LiH₃⁵⁺ as a long rectangle: a lower bound from the local energy of a combination of Slater functions

An electron moves around these fixed nuclei, with positions (x, y, z) in bohr:
  1: charge 3 at (0.13, 0.07, 0)
  2: charge 1 at (0.13, −0.93, 0)
  3: charge 1 at (−1.87, 0.07, 0)
  4: charge 1 at (−1.87, −0.93, 0)
E is the ground-state energy. In atomic units, without the constant repulsion between the nuclei, H = −∇²/2 + V, where V is the sum over the nuclei of −(charge)/(distance from the nucleus). Write Δ for ∇².
A variational calculation with many Gaussians gives E ≈ −6.477 (computed). The task is to prove a lower bound without a basis set.

Terms that are alike share a coefficient, and are written as sums:
  Σ is over all the nuclei
  Σ_A is over nucleus 1
  Σ_B is over nucleus 2
  Σ_C is over nucleus 3
  Σ_K is over the pair (1, 2), 1.0 apart
  Σ_L is over the pair (3, 4), 1.0 apart
  Σ_M is over the pair (1, 3), 2.0 apart
  Σ_N is over the pair (2, 4), 2.0 apart
  Σ_O is over the pair (1, 4), 2.2 apart
  Σ_P is over the pair (2, 3), 2.2 apart
Inside a sum, a is the electron's distance from the first nucleus and b from the second. So |∇a| = 1 and Δa = 2/a, and c = ∇a·∇b is the cosine of the angle between the directions to the two nuclei. Also r² = x² + y² + z².

For a positive function P, which may have cusps but no kink across a surface, the local energy of φ = P is
  W = Hφ/φ = V − ΔP/(2P).
For any state ψ, integration by parts gives ⟨ψ|H − W|ψ⟩ = ∫|∇ψ − ψ∇φ/φ|²/2 ≥ 0, so E ≥ inf W (Barta's inequality). If P is a linear combination of fixed functions, W ≥ a given bound is one linear constraint on the coefficients for each point, so the best bound comes from linear programs, and needs no integrals. Only a few constraints are active. Adding a multiple of f to P changes W at the rate ((V − W)f − Δf/2)/P. The sum of these rates, weighted by the active constraints' Lagrange multipliers, is the rate at which the best bound starts to change, so it gives the coefficient's sign. The exception is an f that outgrows P far away, as a negative coefficient would then make P negative. Limits are for ε → 0⁺. Where W diverges, the constraint is that its leading coefficient is not negative, and the rates are those of that coefficient. The rates use the printed coefficients. Multipliers and optimized values are only computed. The multipliers add up to 1, apart from those where W diverges, and negligible ones are left out. “Proved” means that P > 0 and W ≥ the bound were verified for all configurations by interval arithmetic on boxes, with 1/r as a coordinate far away, and with each pole bounded through its coefficient. Proved bounds are rounded down, and the gaps and their percentages come from the bounds and E as printed.

Far away, W tends to −k²/2 if P falls off as exp(−kr), so the bound can only approach E if k ≤ √(−2E) ≈ 3.60. Start with equal orbitals on all the nuclei, P = Σ(exp(−3.1a)). At a nucleus, W has a pole with coefficient 3.1/P minus the charge. For one nucleus of each kind:
  nucleus 1: P ≈ 1.048, coefficient −0.042
  nucleus 2: P ≈ 1.048, coefficient 1.958
  nucleus 3: P ≈ 1.048, coefficient 1.958
  nucleus 4: P ≈ 1.048, coefficient 1.958
A negative pole leaves W unbounded below, so this gives no bound.

Each new term comes from a scan of simple ones, with exponents and constants sized from the variational calculation. Every candidate in turn is added, with all the coefficients roughly optimized, and is set aside if that fails or makes them very large. One of the rest is picked by how close its bound comes to the computed E, with a penalty for a long formula. The other candidates shown are sampled afterwards, favouring those that gain, but leaving out any that beat it or nearly tie. Pairs of the candidates shown are tried too, though some may be skipped. A pair is kept only if it looks clearly better than those tried that include the term picked and have no tiny coefficient. The search also tries dropping a term that it added earlier. These tries are reported only when they are adopted.

Round 1. About 200 candidates are tried for a term βf, including these:
  f = Σ_O(exp(−3.1a)/(1 + b)), Δf = Σ_O((−6.2/(a(1 + b)) + 9.61/(1 + b) − 2/(b(1 + b)²) + 6.2c/(1 + b)² + 2/(1 + b)³) exp(−3.1a)).
  f = Σ_N((a + b) exp(−1.55a − 1.55b)), Δf = Σ_N((2/a − 3.1(a + b)/a + 2/b − 3.1(a + b)/b − 6.2(1 + c) + 4.805(1 + c)(a + b)) exp(−1.55a − 1.55b)). It outgrows P far away, so β ≥ 0.
  f = Σ_N(ab exp(−1.55a − 1.55b)), Δf = Σ_N((2a/b + 2b/a − 3.1a(2 + c) − 3.1b(2 + c) + 2c + 4.805ab(1 + c)) exp(−1.55a − 1.55b)). It outgrows P far away, so β ≥ 0.
  f = x exp(−6√(0.5 + r²)), Δf = (36r²x/(0.5 + r²) + 6r²x/((0.5 + r²)√(0.5 + r²)) − 30x/√(0.5 + r²)) exp(−6√(0.5 + r²)).
With all the coefficients optimized again:
  f | best β | bound
  Σ_O(exp(−3.1a)/(1 + b)) | 12 | −7.5
  Σ_N((a + b) exp(−1.55a − 1.55b)) | no bound
  Σ_N(ab exp(−1.55a − 1.55b)) | no bound
  x exp(−6√(0.5 + r²)) | −8.6 | −8.6
Keep Σ_O(exp(−3.1a)/(1 + b)), so that P = Σ(exp(−3.1a)) + β Σ_O(exp(−3.1a)/(1 + b)).
With β = 10, E ≥ −7.47 is proved, which leaves a gap of 0.99 to the computed E.
At the optimum, the active constraint is:
  (1) (0.26, −0.44, 0), 0.51 from nucleus 2: multiplier 1

Round 2. About 200 candidates are tried for a term γf, including these:
  f = Σ_M((a − b) exp(−3.1a)), Δf = Σ_M((2/a − 6.2(a − b)/a − 2/b + 6.2(c − 1) + 9.61(a − b)) exp(−3.1a)).
  f = Σ_K((b − a) exp(−3.1b)), Δf = Σ_K((−2/a + 2/b − 6.2(b − a)/b + 6.2(c − 1) + 9.61(b − a)) exp(−3.1b)).
  f = Σ_N(ab exp(−1.55a − 1.55b)). It outgrows P far away, so γ ≥ 0.
  f = Σ_A(a exp(−10a)), Δf = Σ_A((2/a − 40 + 100a) exp(−10a)).
  f = Σ_K(a exp(−3.1b)), Δf = Σ_K((2/a − 6.2a/b + 9.61a − 6.2c) exp(−3.1b)). It outgrows P far away, so γ ≥ 0.
  f = Σ_B(exp(−3.1a)/(1 + a)), Δf = Σ_B((−6.2/(a(1 + a)) + 9.61/(1 + a) − 2/(a(1 + a)²) + 6.2/(1 + a)² + 2/(1 + a)³) exp(−3.1a)).
  f = Σ_K(exp(−3.1a)/(1 + b)), Δf = Σ_K((−6.2/(a(1 + b)) + 9.61/(1 + b) − 2/(b(1 + b)²) + 6.2c/(1 + b)² + 2/(1 + b)³) exp(−3.1a)).
With all the coefficients optimized again:
  f | rate at (1) | best γ | bound
  Σ_M((a − b) exp(−3.1a)) | 0.056 | no gain (meaning under about 1% of what is left to gain)
  Σ_K((b − a) exp(−3.1b)) | 1.2 | 0.61 | −7.07
  Σ_N(ab exp(−1.55a − 1.55b)) | 0.0019 | no gain
  Σ_A(a exp(−10a)) | −0.045 | −1.7 | −7.39
  Σ_K(a exp(−3.1b)) | −0.92 | no gain
  Σ_B(exp(−3.1a)/(1 + a)) | −0.14 | −0.64 | −7.33
  Σ_K(exp(−3.1a)/(1 + b)) | 0.33 | 2.7 | −6.90
Keep Σ_K(exp(−3.1a)/(1 + b)), so that P = Σ(exp(−3.1a)) + β Σ_O(exp(−3.1a)/(1 + b)) + γ Σ_K(exp(−3.1a)/(1 + b)).
With γ = 3 and β = 7, E ≥ −6.91 is proved, which leaves a gap of 0.43.
At the optimum, the active constraints are:
  (1) (0.33, 0.25, 0), 0.27 from nucleus 1: multiplier 0.54
  (2) (0.63, −0.33, 0), 0.64 from nucleus 1: multiplier 0.31
  (3) (−0.91, 0.08, 0), 0.96 from nucleus 3: multiplier 0.15

Round 3. About 200 candidates are tried for a term δf, including these:
  f = Σ_N((a² − b²) exp(−6a)), Δf = Σ_N((−36a + 12b²/a + 36a² − 36b² + 24bc) exp(−6a)).
  f = Σ_P((a − b) exp(−3.1a)), Δf = Σ_P((2/a − 6.2(a − b)/a − 2/b + 6.2(c − 1) + 9.61(a − b)) exp(−3.1a)).
  f = Σ_P(exp(−3a − 3b)), Δf = Σ_P((−6/a − 6/b + 18 + 18c) exp(−3a − 3b)).
  f = Σ_B(exp(−3.1a)/(1 + a)).
  f = Σ_C(a exp(−6a)), Δf = Σ_C((2/a − 24 + 36a) exp(−6a)).
With all the coefficients optimized again:
  f | rates at (1), (2), (3) | weighted sum | best δ | bound
  Σ_N((a² − b²) exp(−6a)) | 0.034, 0.58, 0.0091 | 0.20 | 0.098 | −6.88
  Σ_P((a − b) exp(−3.1a)) | 0.13, 0.23, 0.20 | 0.17 | 0.23 | −6.87
  Σ_P(exp(−3a − 3b)) | −0.00025, −0.00056, 0.011 | 0.0013 | no gain
  Σ_B(exp(−3.1a)/(1 + a)) | −0.054, −0.14, −0.037 | −0.078 | −0.63 | −6.84
  Σ_C(a exp(−6a)) | −0.000038, −0.000012, −0.054 | −0.0081 | −3.9 | −6.89
Keep Σ_B(exp(−3.1a)/(1 + a)), so that P = Σ(exp(−3.1a)) + β Σ_O(exp(−3.1a)/(1 + b)) + γ Σ_K(exp(−3.1a)/(1 + b)) + δ Σ_B(exp(−3.1a)/(1 + a)).
With δ = −0.6, γ = 2 and β = 6.2, E ≥ −6.86 is proved, which leaves a gap of 0.38.
At the optimum, the active constraints are:
  (1) (0.61, −0.3, 0), 0.61 from nucleus 1: multiplier 0.36
  (2) (0.37, 0.23, 0), 0.29 from nucleus 1: multiplier 0.34
  (3) (−0.9, 0.16, 0), 0.97 from nucleus 3: multiplier 0.3
  (4) (0.13 + ε, −0.93, 0), on nucleus 2: the coefficient of 1/ε in W, multiplier 0.019

Round 4. So far k = 3.1. Try other values in P = Σ(exp(−ka)) + β Σ_O(exp(−ka)/(1 + b)) + γ Σ_K(exp(−ka)/(1 + b)) + δ Σ_B(exp(−ka)/(1 + a)), optimizing the coefficients for each:
  k = 2.5: no bound
  k = 2.8: no bound
  k = 3.1: −6.84
  k = 3.3: −7.23
  k = 3.5: −7.68
So k stays at 3.1.

Round 5. About 200 candidates are tried for a term ηf, including these:
  f = Σ_M(ab exp(−3a − 3b)), Δf = Σ_M((2a/b + 2b/a − 6a(2 + c) − 6b(2 + c) + 2c + 18ab(1 + c)) exp(−3a − 3b)).
  f = Σ_O(exp(−3.1a)/(0.5 + b)), Δf = Σ_O((−6.2/(a(0.5 + b)) + 9.61/(0.5 + b) − 2/(b(0.5 + b)²) + 6.2c/(0.5 + b)² + 2/(0.5 + b)³) exp(−3.1a)).
  f = Σ_O((b² − a²) exp(−6b)), Δf = Σ_O((12a²/b − 36b − 36a² + 24ac + 36b²) exp(−6b)).
  f = Σ_O(ab exp(−3a − 3b)), Δf = Σ_O((2a/b + 2b/a − 6a(2 + c) − 6b(2 + c) + 2c + 18ab(1 + c)) exp(−3a − 3b)).
With all the coefficients optimized again:
  f | rates at (1), (2), (3), (4) | weighted sum | best η | bound
  Σ_M(ab exp(−3a − 3b)) | −0.00058, −0.00041, 0.065, −0.00025 | 0.019 | 8.4 | −6.803
  Σ_O(exp(−3.1a)/(0.5 + b)) | −0.035, −0.026, 0.068, −0.033 | −0.0017 | no gain
  Σ_O((b² − a²) exp(−6b)) | −0.000024, −0.000018, 0.0077, −0.000034 | 0.0023 | no gain
  Σ_O(ab exp(−3a − 3b)) | −0.00035, −0.00021, 0.014, −0.00045 | 0.0040 | 25 | −6.796
Keep Σ_O(ab exp(−3a − 3b)), so that P = Σ(exp(−3.1a)) + β Σ_O(exp(−3.1a)/(1 + b)) + γ Σ_K(exp(−3.1a)/(1 + b)) + δ Σ_B(exp(−3.1a)/(1 + a)) + η Σ_O(ab exp(−3a − 3b)).
With η = 30, δ = −0.65, γ = 1.4 and β = 1.9, E ≥ −6.8 is proved, which leaves a gap of 0.32.
At the optimum, the active constraints are:
  (1) (0.17, −0.27, 0.54), 0.64 from nucleus 1: multiplier 0.68
  (2) (0.25, 0.25, 0), 0.22 from nucleus 1: multiplier 0.26
  (3) (−0.75, 0.57, 0.01), 1.0 from nucleus 1: multiplier 0.06
  (4) (0.13 + ε, −0.93, 0), on nucleus 2: the coefficient of 1/ε in W, multiplier 0.031

Round 6. About 200 candidates are tried for a term ζf, including these:
  f = Σ_B(exp(−6a)), Δf = Σ_B((36 − 12/a) exp(−6a)).
  f = Σ_O(exp(−3.1a − 1.55b)), Δf = Σ_O((−6.2/a − 3.1/b + 2.4025(5 + 4c)) exp(−3.1a − 1.55b)).
  f = Σ_M(b² exp(−3.1a)), Δf = Σ_M((6 − 6.2b²/a + 9.61b² − 12.4bc) exp(−3.1a)). It outgrows P far away, so ζ ≥ 0.
  f = Σ_P(a exp(−3.1b)), Δf = Σ_P((2/a − 6.2a/b + 9.61a − 6.2c) exp(−3.1b)). It outgrows P far away, so ζ ≥ 0.
  f = Σ_L(ab exp(−3a − 3b)), Δf = Σ_L((2a/b + 2b/a − 6a(2 + c) − 6b(2 + c) + 2c + 18ab(1 + c)) exp(−3a − 3b)).
  f = Σ_O((a − b)² exp(−1.55a − 1.55b)), Δf = Σ_O((4(a − b)/a − 3.1(a − b)²/a − 4(a − b)/b − 3.1(a − b)²/b + 4(1 − c) + 4.805(1 + c)(a − b)²) exp(−1.55a − 1.55b)).
  f = Σ_K(exp(−3.1a)/(0.5 + b)), Δf = Σ_K((−6.2/(a(0.5 + b)) + 9.61/(0.5 + b) − 2/(b(0.5 + b)²) + 6.2c/(0.5 + b)² + 2/(0.5 + b)³) exp(−3.1a)).
With all the coefficients optimized again:
  f | rates at (1), (2), (3), (4) | weighted sum | best ζ | bound
  Σ_B(exp(−6a)) | −0.17, −0.015, −0.0028, 10 | 0.19 | 0.36 | −6.73
  Σ_O(exp(−3.1a − 1.55b)) | −0.011, −0.043, 0.0069, −0.0041 | −0.018 | −11 | −6.74
  Σ_M(b² exp(−3.1a)) | 0.73, 3.8, −2.4, −0.45 | 1.3 | 0.027 | −6.78
  Σ_P(a exp(−3.1b)) | −0.013, −0.017, −0.26, −0.0020 | −0.029 | no gain
  Σ_L(ab exp(−3a − 3b)) | −0.00026, −0.000099, −0.0074, −0.000027 | −0.00065 | no gain
  Σ_O((a − b)² exp(−1.55a − 1.55b)) | 0.092, −0.13, 0.011, −0.019 | 0.029 | no gain
  Σ_K(exp(−3.1a)/(0.5 + b)) | 0.024, −0.20, −0.14, 0.18 | −0.039 | −1.3 | −6.77
Keep Σ_B(exp(−6a)), so that P = Σ(exp(−3.1a)) + β Σ_O(exp(−3.1a)/(1 + b)) + γ Σ_K(exp(−3.1a)/(1 + b)) + δ Σ_B(exp(−3.1a)/(1 + a)) + η Σ_O(ab exp(−3a − 3b)) + ζ Σ_B(exp(−6a)).
With ζ = 0.36, η = 50, δ = −1.2, γ = 1.1 and β = 2, E ≥ −6.74 is proved, which leaves a gap of 0.26.

In all, P = Σ(exp(−3.1a)) + 2 Σ_O(exp(−3.1a)/(1 + b)) + 1.1 Σ_K(exp(−3.1a)/(1 + b)) − 1.2 Σ_B(exp(−3.1a)/(1 + a)) + 50 Σ_O(ab exp(−3a − 3b)) + 0.36 Σ_B(exp(−6a))
gives E ≥ −6.74. The gap is 4.1% of the binding energy, −E.